The order of the low levels of B₃¹³⁺ (isosceles triangle with apex angle 120°, R = 0.4 bohr)

Two electrons move in the continuum around fixed nuclei: B(1) and B(3) are each a distance R from B(2), at an angle of 120°, where R = 0.4. In atomic units Ĥ = h₁ + h₂ + 1/r₁₂, with h = −∇²/2 − 5/r_B(1) − 5/r_B(2) − 5/r_B(3). Energies omit the nuclear repulsion, 2·25/0.4 + 25/0.693 ≈ 161.08. The point group is C2v, with B(1) at (0, 0.35, −0.07), B(2) at (0, 0, 0.13) and B(3) at (0, −0.35, −0.07). Levels are numbered 1¹A₁, 2¹A₁, … in each sector. How much of their order can be proved?

Bounds are rounded outwards (lower ones down, upper ones up). Gaps come from the printed numbers.

The states of h below −5.2 are counted by the eigenvalues above 1 of its Birman–Schwinger kernel. Expanding that in 1950 Sturmians, with a bound on the rest, shows that eigenvalue number 31 is at most 0.966, so there are only 30: 13×a₁ + 7×b₂ + 7×b₁ + 3×a₂. Gaussian orbitals |i⟩ approximate those, and 4×a₁ + 3×b₂ + a₂ + 2×b₁ more allow for correlation. Bounds on their residuals prove h ≥ Σ eᵢ|i⟩⟨i| − 5.2(1 − P), where P projects on all 40. These are the main ones used below, with their radius about the centre of charge, their mean inverse distance from each kind of centre (which shows where they sit) and their e:

orbital | √⟨r²⟩ | ⟨1/r_B(1)⟩ | ⟨1/r_B(2)⟩ | e
1a₁ | 0.316 | 3.01 | 4.84 | −38.928
1b₂ | 0.441 | 3.72 | 2.51 | −29.328
2a₁ | 0.470 | 2.69 | 3.57 | −22.911
1b₁ | 0.547 | 1.90 | 2.28 | −18.940
3a₁ | 0.64 | 1.98 | 2.25 | −16.898
4a₁ | 0.75 | 1.77 | 1.60 | −14.335
2b₂ | 0.75 | 1.68 | 1.70 | −12.900
1a₂ | 0.78 | 1.59 | 1.52 | −12.354
3b₂ | 0.98 | 1.46 | 1.29 | −11.880

Without repulsion a configuration has its bare energy, the sum of its e. A state with an electron outside P is only known to lie above −38.928 − 5.2 = −44.128, a ceiling on every bound from these orbitals. Bazley's projection restores part of the repulsion: by Cauchy–Schwarz, 1/r₁₂ is at least the operator that is (Q r₁₂ Q)⁻¹ on a set Q of configurations and 0 elsewhere, so that replacement lowers every level. Here Q holds all 1600 products, and the true Ĥ in the same space gives upper bounds (16 s). Each gap is relative to the level's distance below the one-electron ion at −38.910.

level | leading configuration (uncertified) | its bare energy | lower | upper | gap
1¹A₁ | (1a₁)² over 99% | −38.928 − 38.928 = −77.856 | −74.874 | −74.647 | 0.64%
1³B₂ | 1a₁ 1b₂ over 99% | −38.928 − 29.328 = −68.256 | −66.379 | −66.307 | 0.26%
1¹B₂ | 1a₁ 1b₂ over 99% | −38.928 − 29.328 = −68.256 | −65.354 | −65.092 | 1.0%
1³A₁ | 1a₁ 2a₁ over 99% | −38.928 − 22.911 = −61.839 | −59.869 | −59.795 | 0.35%
2¹A₁ | 1a₁ 2a₁ 95% | −38.928 − 22.911 = −61.839 | −59.199 | −58.950 | 1.2%
3¹A₁ | (1b₂)² 93% | −29.328 − 29.328 = −58.656 | −56.228 | −55.970 | 1.5%
1³B₁ | 1a₁ 1b₁ over 99% | −38.928 − 18.940 = −57.868 | −56.057 | −56.000 | 0.33%
1¹B₁ | 1a₁ 1b₁ 99% | −38.928 − 18.940 = −57.868 | −55.721 | −55.577 | 0.86%
2³A₁ | 1a₁ 3a₁ over 99% | −38.928 − 16.898 = −55.826 | −54.134 | −54.075 | 0.39%
4¹A₁ | 1a₁ 3a₁ 96% | −38.928 − 16.898 = −55.826 | −53.791 | −53.612 | 1.2%
3³A₁ | 1a₁ 4a₁ 99% | −38.928 − 14.335 = −53.263 | −51.805 | −51.746 | 0.46%
5¹A₁ | 1a₁ 4a₁ 98% | −38.928 − 14.335 = −53.263 | −51.690 | −51.578 | 0.88%
2³B₂ | 1b₂ 2a₁ 88% | −29.328 − 22.911 = −52.239 | −50.525 | −50.449 | 0.66%
2¹B₂ | 1a₁ 2b₂ 79% | −38.928 − 12.900 = −51.828 | −50.439 | −50.359 | 0.70%
3³B₂ | 1a₁ 2b₂ 87% | −38.928 − 12.900 = −51.828 | −50.337 | −50.255 | 0.72%
1³A₂ | 1a₁ 1a₂ 99% | −38.928 − 12.354 = −51.282 | −49.881 | −49.808 | 0.67%
1¹A₂ | 1a₁ 1a₂ 98% | −38.928 − 12.354 = −51.282 | −49.853 | −49.762 | 0.84%
3¹B₂ | 1a₁ 3b₂ 66% | −38.928 − 11.880 = −50.808 | −49.739 | −49.503 | 2.2%
4³B₂ | 1a₁ 3b₂ 99% | −38.928 − 11.880 = −50.808 | −49.629 | −49.587 | 0.39%
4¹B₂ | 1b₂ 2a₁ 50% | −29.328 − 22.911 = −52.239 | −49.524 | −49.375 | 1.4%

The same calculation puts every other level at −48.659 or above, so exactly 11·1 + 9·3 = 38 states lie lower, counting each level's spin and spatial degeneracy. The proved order is 1¹A₁ < 1³B₂ < 1¹B₂ < 1³A₁ < 2¹A₁ < {3¹A₁, 1³B₁} < 1¹B₁ < 2³A₁ < 4¹A₁ < 3³A₁ < 5¹A₁ < 2³B₂ < 2¹B₂ < 3³B₂ < {1³A₂, 1¹A₂} < {3¹B₂, 4³B₂, 4¹B₂}, with chains of overlapping enclosures in braces. Within braces, 4³B₂ lies below 4¹B₂. Repulsion puts 4³B₂ below 4¹B₂, although 1a₁ 3b₂ starts 1.431 above 1b₂ 2a₁.

Separate Temple–Lehmann bounds with correlated Gaussians narrow 1¹A₁ to [−74.6558107, −74.6557599], 1³B₂ to [−66.3093789, −66.3093208] and 1¹B₂ to [−65.1030380, −65.1029610].

Where one configuration makes up at least half of both a triplet and a singlet of the same symmetry, the best of these enclosures test Hund's rule. The means are those of the pure configuration in each spin:

configuration | levels | ⟨r₁₂⟩ | ⟨1/r₁₂⟩ | singlet − triplet | lower level
1a₁ 1b₂ | 1³B₂, 1¹B₂ | 0.594, 0.408 | 1.92, 3.22 | [1.2062828, 1.2064179] | triplet
1a₁ 2a₁ | 1³A₁, 2¹A₁ | 0.567, 0.471 | 2.03, 3.06 | [0.596, 0.919] | triplet
1a₁ 1b₁ | 1³B₁, 1¹B₁ | 0.621, 0.548 | 1.88, 2.36 | [0.279, 0.480] | triplet
1a₁ 3a₁ | 2³A₁, 4¹A₁ | 0.667, 0.631 | 1.76, 2.23 | [0.284, 0.522] | triplet
1a₁ 4a₁ | 3³A₁, 5¹A₁ | 0.771, 0.763 | 1.51, 1.67 | [0.056, 0.227] | triplet
1b₂ 2a₁ | 2³B₂, 4¹B₂ | 0.663, 0.514 | 1.78, 2.69 | [0.925, 1.150] | triplet
1a₁ 2b₂ | 3³B₂, 2¹B₂ | 0.754, 0.746 | 1.57, 1.70 | [−0.184, −0.022] | singlet
1a₁ 1a₂ | 1³A₂, 1¹A₂ | 0.789, 0.783 | 1.49, 1.58 | [−0.045, 0.119] | undecided
1a₁ 3b₂ | 4³B₂, 3¹B₂ | 0.973, 0.968 | 1.22, 1.37 | [−0.152, 0.126] | undecided